Weighted Anderson clusters for the spin-½ Heisenberg sawtooth chain

Each cell n ∈ ℤ has spins aₙ and bₙ of length ½ (ħ = 1), and

H = Σₙ [aₙ·bₙ + bₙ·aₙ₊₁ − 2 aₙ·aₙ₊₁].

Bound the ground-state energy per cell, e, by sharing each coupling among its copies in a finite cluster, equally and then optimally.

Gaps and percentage ranges come from the printed, rounded bounds, and the ranges are rounded outwards (lower ends down, upper ends up).

If the translates of K add up to H, then e is at least K's lowest level. All bounds are verified and rounded outwards. On the consecutive sites a₁, b₁, a₂, equal shares give

K = a₁·b₁ + b₁·a₂ − 2 a₁·a₂.

For total spin ½, with a₁ + b₁ of length 0 or 1, the matrix is [[−3/4, 3√3/4], [3√3/4, 3/4]]. The sectors of K begin at −1.5 for total spin ½ (2 multiplets) and 0 for 3/2 (1). So e ≥ −1.5.

On the consecutive sites a₁, b₁, a₂, b₂, a₃ (written a₁…a₃), equal shares give

K = (1/2) (a₁·b₁ + a₂·b₂ + b₁·a₂ + b₂·a₃) − a₁·a₂ − a₂·a₃.

The sectors of K begin at −(1 + √22)/4 ≈ −1.423 for total spin ½ (5 multiplets), −0.851 for 3/2 (4) and 0 for 5/2 (1). So e ≥ −1.423.

The lowest multiplet has ⟨a₁·b₁⟩ = −0.55 and ⟨a₂·b₂⟩ = −0.40; ⟨b₁·a₂⟩ = −0.40 and ⟨b₂·a₃⟩ = −0.55. To first order, moving part of a positive coupling to a copy with a higher mean raises the level. Optimizing and rounding gives

K = 0.25 a₁·b₁ + 0.75 a₂·b₂ + 0.75 b₁·a₂ + 0.25 b₂·a₃ − a₁·a₂ − a₂·a₃.

The sectors of K begin at −(1 + √102)/8 ≈ −1.3874 for total spin ½, −0.947 for 3/2 and 0 for 5/2. So e ≥ −1.388.

Matrix-product states of bond dimension χ give e ≤ −1.228 (χ = 2), −1.285 (χ = 4), −1.293 (χ = 8) and −1.294 (χ = 16 to 48). For 12 of the 23 clusters tried, picked by their results, the table has the lower bound with equal shares, that level's total spin, and the bound with optimized shares. A gap is the distance to −1.294 as a fraction of |e| ≈ 1.294.

cluster | spins | states | equal shares | total spin | gap | optimized | gap | time
a₁b₁a₂ | 3 | 8 | −1.5 | ½ | 16% | −1.5 | 16% | 0.01 s
a₁…b₂ | 4 | 16 | −1.5 | 0 | 16% | −1.5 | 16% | 0.01 s
b₁…b₃ | 5 | 32 | −1.388 | ½ | 7.3% | −1.388 | 7.3% | 0.01 s
a₁…b₃ | 6 | 64 | −1.412 | 0 | 9.1% | −1.388 | 7.3% | 0.02 s
a₁…a₄ | 7 | 128 | −1.389 | ½ | 7.3% | −1.346 | 4.0% | 0.03 s
a₁…b₄ | 8 | 256 | −1.377 | 0 | 6.4% | −1.346 | 4.0% | 0.09 s
a₁…a₅ | 9 | 512 | −1.369 | ½ | 5.8% | −1.327 | 2.6% | 0.09 s
a₁…b₅ | 10 | 1024 | −1.359 | 0 | 5.0% | −1.327 | 2.6% | 0.3 s
a₁…a₆ | 11 | 2048 | −1.357 | ½ | 4.9% | −1.317 | 1.8% | 0.5 s
a₁…b₆ | 12 | 4096 | −1.347 | 0 | 4.1% | −1.317 | 1.8% | 2 s
a₁…a₇ | 13 | 8192 | −1.348 | ½ | 4.2% | −1.311 | 1.3% | 2 s
b₁…b₇ | 13 | 8192 | −1.326 | ½ | 2.5% | −1.312 | 1.4% | 2 s

So −1.311 ≤ e ≤ −1.294. The lower bound comes from the row a₁…a₇, whose shares are listed below. Optimized, a₁…a₆ already beats the −1.326 of 13 spins with equal shares. On a₁…a₆ optimizing gains 0.040. With the rest kept equal, reweighting aₙ·bₙ and bₙ·aₙ₊₁ alone recovers 90% of the unrounded gain; aₙ·aₙ₊₁ alone, 5% (separate gains need not add up).

On a₁…a₇, the rounded shares below, listed from left to right, prove e ≥ −1.311. At the optimum, some state of the lowest level gives all copies of a term one mean. The means are uncertified.

term | copies' means at equal shares | new shares | common mean at the optimum | trial state
aₙ·bₙ | −0.58, −0.47, −0.44, −0.42, −0.41, −0.38 | 0.01, 0.12, 0.25, 0.3, 0.23, 0.09 | −0.434 | −0.429
bₙ·aₙ₊₁ | −0.38, −0.41, −0.42, −0.44, −0.47, −0.58 | 0.09, 0.23, 0.3, 0.25, 0.12, 0.01 | −0.434 | −0.429
aₙ·aₙ₊₁ | 0.23, 0.22, 0.22, 0.22, 0.22, 0.23 | −0.13, −0.34, −0.53, −0.53, −0.34, −0.13 | 0.222 | 0.218

The classical energy is −1, so fluctuations deepen it by 29.4 to 31.1%. Linear spin-wave theory gives −1.2430, above [−1.311, −1.294].

With coupling J on aₙ·aₙ₊₁, the cluster a₁…a₃ has these rounded best shares. The upper bounds use χ ≤ 16.

J | equal-share bound | shares of aₙ·bₙ | bₙ·aₙ₊₁ | aₙ·aₙ₊₁ | e ≥ | e ≤
−0.5 | −1.076 | 0.25, 0.75 | 0.75, 0.25 | −0.25, −0.25 | −1.044 | −0.981
−1 | −1.190 | 0.25, 0.75 | 0.75, 0.25 | −0.5, −0.5 | −1.155 | −1.081
−3 | −1.661 | 0.25, 0.75 | 0.75, 0.25 | −1.5, −1.5 | −1.628 | −1.516
−4 | −1.901 | 0.25, 0.75 | 0.75, 0.25 | −2, −2 | −1.871 | −1.744